Choosing moments to bound the energy of a square pyramid in the Hubbard model

The five sites have one orbital each, and the eight bonds are 1–2–3–4–5, 1–4, 1–5, 2–5 and 3–5. The Hamiltonian is H = −t Σ hᵢⱼ + U Σ nᵢ↑nᵢ↓, where hᵢⱼ = Σσ (c†ᵢσ cⱼσ + h.c.) hops along a bond. Here t = −1 and U = 4, so energies are in units of |t|.

E₀ is the lowest energy of this finite lattice model with four electrons. Which of 10 families of constraints raise a lower bound on it most cheaply?

Bounds are rounded outwards (lower ones down, upper ones up). Unless stated otherwise, gaps and percentages come from the printed numbers, and those marked ≤ are rounded up.

The one-electron levels are −2, −1.236, 0 (twice) and 3.236, so four free electrons close a shell below a gap of 1.236, at a total of −6.47. With the interaction, the best determinant found, which breaks spin symmetry with |n↑ − n↓| up to 0.69, gives E₀ ≤ −3.548545, and a numerical eigenvector of spin 0 over 100 determinants gives E₀ ≤ −4.092609. Their difference, 0.544064, serves as the correlation energy.

A ground state makes the matrix ⟨A†B⟩ positive semidefinite for A, B in any list of operators, and has ⟨A†(Σnᵢ − 4)⟩ = 0, so the least ⟨H⟩ under these conditions is a lower bound. The first list has 1, cᵢσ, nᵢ, nᵢ↑nᵢ↓, cᵢ↑cᵢ↓, the spins Sᵢ and their adjoints. Averaging over spin rotations and the eight permutations of the sites that preserve H leaves 23 unknown moments, and the bound is −6.000002. No state has the optimal moments found. They make site 5 empty, single and double with probabilities p₀ = 0.000, p₁ = 1.000 and p₂ = 0.000, for which Cauchy–Schwarz limits √(⟨h₁₅⟩² + ⟨h₂₅⟩² + ⟨h₃₅⟩² + ⟨h₄₅⟩²) to √(8p₁)(√p₀ + √p₂) = 0.00, yet they have √(1.000² + 1.000² + 1.000² + 1.000²) = 2.00.

At site 1 the equations of motion are
  [c₁↑, H] = c₂↑ + c₄↑ + c₅↑ + 4n₁↓c₁↑,
  [n₁↓c₁↑, H] = 4n₁↓c₁↑ + (n₁↓c₂↑ − S⁻₁c₂↓ + c†₂↓c₁↑c₁↓) + (n₁↓c₄↑ − S⁻₁c₄↓ + c†₄↓c₁↑c₁↓) + (n₁↓c₅↑ − S⁻₁c₅↓ + c†₅↓c₁↑c₁↓).
They suggest some of these 10 candidates, each taken together with adjoints, spin-rotated images and i ↔ j:
- Hubbard operators: nᵢ↓cᵢ↑ on the 5 sites
- bond hops: c†ᵢσ cⱼσ′ on the 8 bonds
- spin-dressed electrons: Sᶻᵢcⱼ↑ + S⁻ᵢcⱼ↓ on the 8 bonds
- charge-dressed electrons: nᵢcⱼ↑ on the 8 bonds
- pair-dressed holes: c†ⱼ↓cᵢ↑cᵢ↓ on the 8 bonds
- electron triples: cᵢ↑cᵢ↓cⱼ↑ on the 8 bonds
- assisted hops: Σσ (nᵢ,−σ − ½)c†ᵢσ cⱼσ on the 8 bonds
- distant spin dressings: Sᶻᵢcₖ↑ + S⁻ᵢcₖ↓ on the 2 pairs i, k two bonds apart
- three-site operators: the spin-½ parts of c†cc, one factor per site, on the 10 connected triples
- four-site density matrices: ρ ⪰ 0 on the 5 connected sets of four

Each round tries every candidate left. The table gives the share of the remaining gap that it closes, and in brackets the moments that it adds. Of those that close at least 2% and a third of the round's largest share, the best per added moment is kept. A row ends when its family is kept. We stop after six rounds. Figures for sets whose bounds aren't printed use unrounded values.

candidate | round 1 | round 2 | round 3 | round 4 | round 5 | round 6
Hubbard operators | 63% (7)
bond hops | 49% (29) | 10% (26) | 7% (24) | 1% (16) | 4% (10) | 1% (6)
spin-dressed electrons | 0% (30) | 71% (29) | 82% (31)
charge-dressed electrons | 24% (29) | 26% (28) | 29% (34) | 42% (33)
pair-dressed holes | 23% (27) | 3% (31) | 0.3% (35) | 24% (35) | 54% (42)
electron triples | 0% (31) | 12% (27) | 10% (27) | <0.1% (23) | 1% (19) | 20% (3)
assisted hops | 28% (60) | 18% (54) | 17% (54) | 0.3% (51) | 0.1% (38) | 0% (29)
distant spin dressings | 0% (5) | 44% (5)
three-site operators | 1% (103) | 20% (124) | 10% (127) | 78% (115) | 99.7% (82) | >99.9% (40)
four-site density matrices | 96% (576) | 99.9% (569) | 99.8% (564) | >99.9% (533) | >99.9% (500) | >99.9% (458)

round | added | moments | largest block | seconds for the kept set | E₀ ≥ | gap/correlation energy
1 | Hubbard operators | 30 | 4 | 0.04 | −4.789812 | 128%
2 | distant spin dressings | 35 | 5 | 0.04 | −4.481479 | 71%
3 | spin-dressed electrons | 66 | 9 | 0.06 | −4.163324 | 13%
4 | charge-dressed electrons | 99 | 12 | 0.1 | −4.133678 | 7.5%
5 | pair-dressed holes | 141 | 16 | 0.2 | −4.111434 | 3.5%
6 | three-site operators | 181 | 31 | 0.4 | −4.092611 | ≤0.01%

The spin-dressed electrons work together with the Hubbard operators: they raise the bound by under 0.001 in round 1, but by 0.495 in round 2. Once the spin-dressed electrons are in, the gain from four-site density matrices falls from 0.388 to 0.071.

Here are some uncertified moments of the optima found, beside the symmetry-averaged trial state's. Spin correlations are left out where the energy needn't fix them yet.

moment | round 1 | round 2 | round 6 | trial state
⟨n₁⟩ | 0.786 | 0.785 | 0.746 | 0.746
⟨n₅⟩ | 0.855 | 0.860 | 1.014 | 1.014
⟨n₁↑n₁↓⟩ | 0.032 | 0.033 | 0.027 | 0.027
⟨n₅↑n₅↓⟩ | 0.000 | 0.034 | 0.194 | 0.194
⟨h₁₂⟩ | −0.745 | −0.656 | −0.461 | −0.461
⟨h₁₅⟩ | −0.580 | −0.631 | −0.865 | −0.865
⟨S₁·S₂⟩ | – | – | −0.019 | −0.019
⟨S₁·S₅⟩ | – | – | −0.117 | −0.117

The mean occupations per one-electron orbital, each rounded on its own, are:

level | round 1 | round 2 | round 6 | trial state
−2.000 | 1.885 | 1.786 | 1.727 | 1.727
−1.236 | 1.246 | 1.318 | 1.730 | 1.730
0.000 | 0.433 | 0.439 | 0.227 | 0.227
3.236 | 0.002 | 0.017 | 0.089 | 0.089

With the multipliers checked in interval arithmetic, the families kept give −4.092611 ≤ E₀ ≤ −4.092609. For other values of U, here is the bracket with the first list and Hubbard operators, and the share of it that one more family closes.

U | −8 | −2 | 1 | 2 | 8 | 16
E₀ ≤ | −18.024 | −8.638 | −5.625 | −4.954 | −3.432 | −3.236
E₀ ≥ | −18.589 | −8.762 | −5.670 | −5.155 | −4.447 | −4.191
bond hops | 9% | 11% | 43% | 31% | 3% | 0.3%
spin-dressed electrons | 18% | 41% | 75% | 75% | 57% | 61%
charge-dressed electrons | 70% | 48% | 47% | 41% | 21% | 27%
pair-dressed holes | 27% | 32% | 32% | 12% | 2% | 1%
electron triples | 0% | 0% | 0% | <0.1% | 16% | 23%
assisted hops | 21% | 0% | 0% | 0% | 21% | 38%
distant spin dressings | 12% | 24% | 44% | 45% | 29% | 20%
three-site operators | 20% | 80% | 92% | 51% | 12% | 9%
four-site density matrices | >99.9% | >99.9% | >99.9% | >99.9% | 89% | 95%